A three-state model of the Si–Br spin correlation in SiBr, bounded by hand

SiBr has a bond of 2.25 Å, with z pointing from Si to Br. Take the Coulomb Hamiltonian Ĥ of 11 electrons (38 more are frozen) in 8 orbitals: 10σ² 11σ² 5π⁴ 12σ² 6π¹ of Hartree–Fock (ROHF) in cc-pVTZ, and the 2 virtual combinations closest to the STO-3G space. A is the Si–Br spin correlation, the scalar product of the valence spins on the two atoms. Atomic orbitals are the valence STO-3G functions, projected on the active orbitals and Löwdin-orthogonalized.

Keep only the ROHF determinant Φ and the normalized parts 12σ² → 13σ² of ĤΦ and 5π → 6π of AΦ. In that order, rounding defines a finite model. With rows separated by semicolons, the energy above Φ's, in 0.01 Eh, is
H = [0, 7, 0; 7, 88, 0; 0, 0, 33],
and A = −0.3714 + 0.01B, with
B = [0, 15, 25; 15, −7, 0; 25, 0, −73].
Enclose ⟨B⟩ in the lowest eigenvector ψ of H, whose eigenvalue is E₀. Bounds are rounded outwards.

The bounds on s² and 2sΔ, and the second proof's energy U, are rounded up before they are used. Widths and the percentage come from the printed numbers.

Without its first row and column, H has Gershgorin discs that start at 88 and 33. By interlacing, its second eigenvalue is at least β = 33. The discs of B give −98 ≤ B ≤ 40. A trial vector with mean energy U and variance σ² is within an angle of ψ whose sine s obeys s² ≤ σ²/(σ² + (β − U)²). If B has mean b and variance Δ² in it, splitting ψ along and across it gives b − 2sΔ − s²(b + 98) ≤ ⟨B⟩ ≤ b + 2sΔ + s²(40 − b).

Φ itself has U = b = 0, σ² = 7² = 49 and Δ² = 15² + 25² = 850. So s² ≤ 49/(49 + 33²) ≈ 0.0431, 2sΔ ≤ 12.2, and ⟨B⟩ lies in [−17, 14].

First-order perturbation theory gives (1, −7/88, 0/33), and 20 times that rounds to v = (20, −2, 0). Then v·v = 404, Hv = (−14, −36, 0) and Bv = (−30, 314, 500), so U = −208/404 ≈ −0.51485, σ² = 1492/404 − U² ≈ 3.4280, b = −1228/404 ≈ −3.040 and Δ² = 349496/404 − b² ≈ 855.8. So s² ≤ 3.4280/(3.4280 + 33.515²) ≈ 0.00305, 2sΔ ≤ 3.24, and ⟨B⟩ lies in [−6.6, 0.4].

Correcting each entry but the first by its residual over H_ii − U gives (20, −2 + 37/88.5, 0/33.5), and 5 times that rounds to v = (100, −8, 0). Then v·v = 10064, Hv = (−56, −4, 0) and Bv = (−120, 1556, 2500), so U = −5568/10064 ≈ −0.55325914, σ² = 3152/10064 − U² ≈ 0.0070999, b = −24448/10064 ≈ −2.429 and Δ² = 8685536/10064 − b² ≈ 857.1. So s² ≤ 0.0070999/(0.0070999 + 33.553²) ≈ 6.31×10⁻⁶, 2sΔ ≤ 0.148, and ⟨B⟩ lies in [−2.58, −2.28].

A second proof needs no gap. If H + λB − L is positive, its mean in ψ gives λ⟨B⟩ ≥ L − E₀ ≥ L − U, with U = −0.55325 from the last v. Each L is just under the lowest eigenvalue of H + λB, found numerically, at the best of 12 round λ of each sign. For λ = 0.002 and L = −0.55823 that matrix is [0.55823, 7.03, 0.05; 7.03, 88.54423, 0; 0.05, 0, 33.41223]. Eliminating from the last row up, exactly but shown rounded, leaves [0.558155, 7.03; 7.03, 88.54423], and finally 0.558155 − 7.03²/88.54423 ≈ 6×10⁻⁶. All pivots are positive, so ⟨B⟩ ≥ (−0.55823 + 0.55325)/0.002 = −2.49.

For λ = −0.002 and L = −0.54863 that matrix is [0.54863, 6.97, −0.05; 6.97, 88.56263, 0; −0.05, 0, 33.69463]. Eliminating from the last row up, exactly but shown rounded, leaves [0.548556, 6.97; 6.97, 88.56263], and finally 0.548556 − 6.97²/88.56263 ≈ 7×10⁻⁶. All pivots are positive, so ⟨B⟩ ≤ (−0.54863 + 0.55325)/(−0.002) = −2.31.

The second proof's interval is 1.7 times narrower than the first proof's best. Together they put ⟨B⟩ in [−2.49, −2.31], and this model's ⟨A⟩ in [−0.3963, −0.3945]. Diagonalization (uncertified) gives E₀ = −0.55334, a second eigenvalue of 33.0 against β = 33, and ⟨B⟩ = −2.400, of whose size the width is 7.5%. With all ²B₁ states of these orbitals, ⟨A⟩ would be −0.445; the bounds cover neither the truncation nor the rounding.